Two qubits, and one mode with transverse coupling

With Pauli matrices X, Y, Z and an untruncated oscillator a, in units of a's quantum,
H = 0.5(Z₁ + Z₂) + a†a + 0.5(X₁ + X₂)(a + a†).
Bound the ground energy E from below, by sums of squares and by constraints on the ground state's moments.

Bounds are rounded outwards (lower ones down, upper ones up). Gaps and percentages come from the printed numbers, unless stated otherwise.

H is real and commutes with Z₁Z₂(−1)^(a†a) and the relabelling (2 → 1, 1 → 2). A Ritz state with up to 10 quanta gives E ≤ −1.38985517, which is S ≈ 0.390 below the uncoupled level at −1.000. Dropping the square A†A with A = 0.5(X₁ + X₂) + a leaves −0.5 + 0.5(Z₁ + Z₂) − 0.5X₁X₂, so E ≥ −1.6181, a gap of 0.59 S.

Any other squares A†A may be dropped too, if what remains acts on the qubits alone. Letting A combine a, a† and qubit operators of the same symmetry gives −1.4201, closing 87% of that gap. Further terms in A, the best pair first, with the runners-up in brackets:
X₁X₂a and X₁X₂a†: −1.3925, 99% closed (in their place, the pair with Z₁Z₂a would reach about −1.4031 and that with Y₁Y₂a −1.4065).
Y₁Y₂a and Y₁Y₂a†: −1.39031, 99.8% closed (in their place, the pair with Z₁Z₂a would reach about −1.39031 and that with (Z₁a + Z₂a) −1.39248).

Pruned and rounded, such a certificate is H = R + Σ Qᵢⱼvᵢ†vⱼ, with Q positive semidefinite and given by its lower triangle:
v = (X₁ + X₂, i(Y₁ + Y₂), X₁Z₂ + Z₁X₂, i(Y₁Z₂ + Z₁Y₂), a, a†, X₁X₂a, X₁X₂a†),
Q = [0.275; −0.101, 0.093; 0.101, −0.033, 0.093; −0.03, 0.024, −0.024, 0.011; 0.233, −0.069, 0.035, −0.008, 0.394; 0.017, −0.069, −0.035, −0.008, 0, 0.106; 0.233, −0.035, 0.069, −0.008, 0.094, 0, 0.394; 0.017, 0.035, 0.069, −0.008, 0, −0.094, 0, 0.106].
Expanding reproduces H's terms with oscillators, here up to adjoints and relabelling:
X₁a: 0.233 + 0.017 + 0.233 + 0.017 = 0.5
a†a: 0.394 + 0.106 + 0.394 + 0.106 = 1
iY₁a: 0.069 − 0.069 + 0.069 − 0.069 = 0
X₁Z₂a: 0.035 − 0.035 + 0.035 − 0.035 = 0
iY₁Z₂a: 0.008 − 0.008 + 0.008 − 0.008 = 0
X₁X₂a†a: 2·0.094 − 2·0.094 = 0
What remains is R = −1.156 − 0.252(X₁X₂ + Y₁Y₂ + Z₁Z₂), whose lowest eigenvalue gives E ≥ −1.408. This short version closes 92% of the first gap.

Allowing every A that is linear in the oscillator is the same as minimizing ⟨H⟩ over moments of degree 2 with all ⟨A†A⟩ ≥ 0, and gives −1.39025. An eigenstate also has ⟨[H, O]⟩ = 0, which that optimum violates. For example, with shares from unrounded bounds:
[H, X₁a] = −0.5 − 0.5X₁X₂ − X₁a + iY₁a has the mean 0.0021. Imposed alone, it closes 1.3% of what is left.
[H, iY₁Z₂a] = 0.5(Y₁Y₂ − Z₁Z₂) + X₁Z₂a − iY₁Z₂a + Y₁Y₂a² + Y₁Y₂a†a − Z₁Z₂a² − Z₁Z₂a†a has the mean 0.0021. Imposed alone, it closes under 1% of what is left.
[H, X₁X₂a²] = −X₁a − X₂a − 2X₁X₂a² + i(X₁Y₂a² + Y₁X₂a²) has the mean −0.0012. Imposed alone, it closes under 1% of what is left.
A ground state has ⟨O†[H, O]⟩ ≥ 0 as well, since O cannot lower its energy. One case limits the fourth moment:
O = a²: ⟨X₁a†²a + X₂a†²a + 2a†²a²⟩ ≤ 0.

In the table O runs over the products whose commutator fits the degree, and ⟨Oᵢ†[H, Oⱼ]⟩ is a positive matrix.
constraints | moments | lower bound | gap/S | time
degree 2: squares | 19 | −1.39025 | 0.0010 | 10 ms
and [H, O] | 19 | −1.39014 | 7.3e-4 | 10 ms
and O†[H, O] | 19 | −1.39014 | 7.3e-4 | 30 ms
degree 4: squares alone | 44 | −1.39025 | 0.0010 | 20 ms
and O†[H, O] for O = a² | 44 | −1.389881 | 6.6e-5 | 20 ms
and [H, O] | 44 | −1.389870 | 3.8e-5 | 30 ms
and O†[H, O] | 44 | −1.38985522* | 1.3e-7 | 70 ms
*Proved, but the solver was too inaccurate to tell whether these constraints give more.
Squares of degree 4 alone gain nothing, as their quartic terms cannot cancel. The solver's residuals are bounded with the ground state's ‖aᵏψ‖ ≤ 1, which follows from taking those powers for O. Maximizing ⟨H⟩ under the last row's constraints gives E ≤ −1.3898551 with no trial state.

With ⟨H⟩ held below the Ritz bound, the sixth row encloses these moments of the equal mixture of ground states:
moment | first row's optimum (uncertified) | proved
⟨Z₁⟩ | −0.697 | [−0.6976, −0.6974]
⟨X₁a⟩ | −0.579 | [−0.5784, −0.5781]
⟨a²⟩ | 0.579 | [0.5781, 0.5784]
⟨a†a⟩ | 0.466 | [0.4639, 0.4643]